Two strictly correlated electrons in a double dot

In the continuous plane, the density ρ is a sum of normalized Gaussians ∝ exp(−a|r − R|²) with centres R on the z axis: weight 1 with a = 1 at z = 0 and weight 1 with a = 2 at z = 3. At distance d the two electrons repel with 1/d. V is the least mean repulsion of any plan, a joint distribution of their positions with density ρ.

Bounds on V are rounded outwards (lower ones down, upper ones up). Percentages come from the printed numbers.

Let s be the distance from the z axis. Each electron has ⟨z⟩ = 1.5, a variance of 2.625 in z, and ⟨s²⟩ = 0.3750. The mean d² is at most 4(2.625 + 0.3750), which would need a fixed centre of mass. As 1/d is falling and convex in d², V ≥ 0.2886, which misses by 6.6% of V (in percentages, the best upper bound below stands for V). Independent electrons would repel by 0.932 (uncertified).

Putting them on opposite sides of the axis keeps ρ and maximizes d² = (z − z′)² + (s + s′)², which leaves a transport problem in the half-plane of (z, s). On a mesh, a plan that pairs cells gives an upper bound. A bilinear Kantorovich potential with u(r) + u(r′) ≤ 1/d everywhere gives V ≥ ∫ρu. Both allow for the curvature of 1/d, at most 2/d³, inside the cells, and for the density beyond the mesh.
cells | V ≥ | V ≤ | gap/V | time
18×6 | 0.2926 | 0.3115 | 6.1% | 0.2 s
30×10 | 0.3054 | 0.3100 | 1.5% | 0.4 s
48×16 | 0.30795 | 0.30930 | 0.44% | 2 s
72×24 | 0.30856 | 0.30909 | 0.17% | 12 s
108×36 | 0.308761 | 0.308997 | 0.076% | 150 s

Moving the dots, with their shapes fixed (72×24 cells):
centres | V ≥ | V ≤
0, 0.75 | 0.6096 | 0.6120
0, 1.5 | 0.4932 | 0.4948
0, 4.5 | 0.2147 | 0.2150

The rest is uncertified, from the finest mesh. For an electron at a given z, the table has the density per unit length, the mean number to its left, its partner's mean position and distance, u on and off the axis, and half the Hartree potential on the axis, which an independent partner would give. Only the potentials' slopes are comparable.
z | per length | number to the left | partner's z | distance | u, s = 0 | u, s = 0.5 | ½v_H
−1 | 0.21 | 0.08 | 2.4 | 3.5 | 0.035 | 0.031 | 0.70
−0.5 | 0.44 | 0.24 | 2.7 | 3.4 | 0.076 | 0.071 | 0.93
0 | 0.56 | 0.50 | 3.0 | 3.2 | 0.122 | 0.115 | 1.06
0.5 | 0.44 | 0.76 | 3.3 | 3.1 | 0.172 | 0.163 | 0.99
1 | 0.21 | 0.92 | 3.5 | 3.0 | 0.226 | 0.213 | 0.83
1.5 | 0.07 | 0.98 | 3.7 | 2.8 | 0.284 | 0.266 | 0.75
2 | 0.12 | 1.02 | −0.9 | 3.5 | 0.288 | 0.276 | 0.86
2.5 | 0.49 | 1.16 | −0.6 | 3.4 | 0.251 | 0.241 | 1.20
3 | 0.80 | 1.50 | −0.04 | 3.3 | 0.209 | 0.200 | 1.43
3.5 | 0.48 | 1.84 | 0.6 | 3.1 | 0.161 | 0.153 | 1.14

The plan has a correlation coefficient of −0.76 along the axis and −0.84 across it. Its mean d² is 10.609, against the limit of 12.0, and d has mean 3.2504 and spread 0.21. With 0.98 electrons below z = 1.5, both lie on one side of it with probability 0.02; the least possible is 0.02, and independence gives 0.50.